The monomer–dimer gas on a three-dimensional net with coordination 3, 4 and 5

The infinite net has sites A, B, C and D in each cell (r₁,r₂,r₃). The bonds are A–B, A–C(0,−1,0), A–D, A–D(1,0,0), A–D(0,0,−1), B–C, B–C(1,0,0), C–D and their translates, where a bare letter means cell 0. Dimers cover bonds, no two sharing a site, with activity z = 1. Bound the pressure p = lim (ln Z)/N per site.

Bounds are rounded outwards (lower ones down, upper ones up). Gaps and percentages come from the printed numbers.

By Heilmann–Lieb the matching polynomial's roots are real, with squares x ≤ 4(5 − 1) = 16. So p is the mean of g(x) = ½ ln(1 + x), whose derivatives alternate in sign. By Godsil, ⟨xᵏ⟩ counts closed walks of length 2k on the tree of self-avoiding paths.

From A, the paths of 1, 2, … steps number 5, 14, 46, 130, 392, and the closed walks of 2, 4, … steps 5, 5² + 2 + 4×3 = 39, 5³ + 2×5×14 + 2² + 4×3² + 46 = 351, then 3399 and 34439.
From B, the paths of 1, 2, … steps number 3, 10, 30, 96, 290, and the closed walks of 2, 4, … steps 3, 3² + 4 + 2×3 = 19, 3³ + 2×3×10 + 4² + 2×3² + 30 = 151, then 1347 and 12889.
From C, the paths of 1, 2, … steps number 4, 11, 37, 110, 333, and the closed walks of 2, 4, … steps 4, 4² + 4 + 2×2 + 3 = 27, 4³ + 2×4×11 + 4² + 2×2² + 3² + 37 = 222, then 2027 and 19732.
From D, the paths of 1, 2, … steps number 4, 15, 41, 126, 373, and the closed walks of 2, 4, … steps 4, 4² + 3×4 + 3 = 31, 4³ + 2×4×15 + 3×4² + 3² + 41 = 282, then 2759 and 28176.
With two rings of 4 bonds per cell, the mean first departs from that on the tree of all non-reversing paths at k = 4: 2387 − 8×2/4 = 2383.

For k = 0, 1, …, the moments mₖ = ⟨xᵏ⟩ begin 1, 4, 29, 503/2, 2383, 23809, 492883/2, 5232277/2. The means of (16 − x)xᵏ begin 12, 35, 425/2, 1641, 14319, 269005/2.

A Gauss, Radau or Lobatto rule replaces the spectrum by a few weighted nodes with the same moments up to order K, fixing none, one or both ends of x's range as nodes. The others are the roots of a polynomial that is orthogonal under the weight which vanishes at those ends. The rule integrates a Hermite interpolant of g, whose remainder has one sign, so rules with a node at 0 give lower bounds and the others upper bounds.
K = 1: Lobatto gives (3/4) g(0) + (1/4) g(16), so p ≥ 0.354.
   Gauss gives g(4), so p ≤ 0.805.
K = 2: Radau gives (13/29) g(0) + (16/29) g(29/4), so p ≥ 0.582.
   Radau gives (144/157) g(35/12) + (13/157) g(16) ≈ 0.6261 + 0.1173, so p ≤ 0.744.
K = 3: Lobatto gives (53/136) g(0) + 0.58062 g(85/14) + (33/1112) g(16) ≈ 0 + 0.5679 + 0.0420, so p ≥ 0.609.
   Gauss, from the roots of 26x² − 271x + 330, gives 0.6593 g(1.408) + 0.3407 g(9.015) ≈ 0.290 + 0.393, so p ≤ 0.683.
K = 4: Radau, from the roots of 60x² − 814x + 2129, gives (613/2129) g(0) + 0.4840 g(3.538) + 0.2281 g(10.03) ≈ 0 + 0.3660 + 0.2738, so p ≥ 0.639.
   Radau, from the roots of 5300x² − 49018x + 49115, gives 0.60198 g(1.1433) + 0.3872 g(8.105) + 0.01085 g(16) ≈ 0.2295 + 0.4276 + 0.0154, so p ≤ 0.673.
K = 5: Lobatto, from the roots of 49115x² − 609810x + 1399626, gives 0.2630 g(0) + 0.4634 g(3.039) + 0.2696 g(9.377) + 0.003950 g(16) ≈ 0 + 0.323 + 0.315 + 0.006, so p ≥ 0.644.
   Gauss, from the roots of 13486x³ − 224944x² + 916130x − 532873, gives 0.4737 g(0.6955) + 0.3639 g(5.335) + 0.16236 g(10.649) ≈ 0.1251 + 0.3359 + 0.1993, so p ≤ 0.661.
K = 6: Radau, from the roots of 532873x³ − 10546162x² + 58691788x − 79884617, gives 0.2120 g(0) + 0.3868766 g(2.018568) + 0.28014 g(6.7186) + 0.12094455 g(11.054004) ≈ 0 + 0.213707 + 0.286252 + 0.150539, so p ≥ 0.6504.
   Radau, from the roots of 11778199x³ − 183144446x² + 676981204x − 342014327, gives 0.4414658 g(0.598327) + 0.3618430 g(4.76407) + 0.1952616 g(10.18704) + 0.001429634 g(16) ≈ 0.103514 + 0.316910 + 0.235755 + 0.002025, so p ≤ 0.6583.

Gaps are relative to the last row's midpoint, p ≈ 0.654, and some odd K are skipped.
K | p ≥ | p ≤ | gap/p
6 | 0.6504 | 0.6583 | 1.2%
7 | 0.6515 | 0.6555 | 0.61%
8 | 0.6529 | 0.6550 | 0.32%
10 | 0.65355 | 0.65408 | 0.081%
12 | 0.65371 | 0.65387 | 0.024%
14 | 0.653759 | 0.653801 | 0.0064%
15 | 0.653764 | 0.653787 | 0.0035%
These rules and 15 exact moments took 4 s. The Mayer series begins 2 − 29/4 + 503/12 − 2383/8 ≈ −261.2, with growing terms. Over a range of z, K = 8 gives:
z | p ≥ | p ≤
1/4 | 0.297306 | 0.297324
1/2 | 0.45517 | 0.45544
1 | 0.6529 | 0.6550
2 | 0.8838 | 0.8925
4 | 1.138 | 1.164
10 | 1.497 | 1.564

The covered share of the sites is ρ = ⟨zx/(1 + zx)⟩. Its derivatives in x alternate too, and the rules without the top node are Padé approximants. These are the first few.
ρ ≤ 4z/(1 + 4z) = 0.8000
ρ ≥ 16z/(4 + 29z) ≥ 0.4848
ρ ≤ (104z + 330z²)/(26 + 271z + 330z²) ≤ 0.6922
ρ ≥ (240z + 1516z²)/(60 + 814z + 2129z²) ≥ 0.5847
ρ ≤ (53944z + 508682z² + 532873z³)/(13486 + 224944z + 916130z² + 532873z³) ≤ 0.6493
K = 15 gives 0.62668 ≤ ρ ≤ 0.62689. The Bethe approximation, which ignores rings, gives p ≈ 0.65295, and that lies 0.12% of p below the lower bound.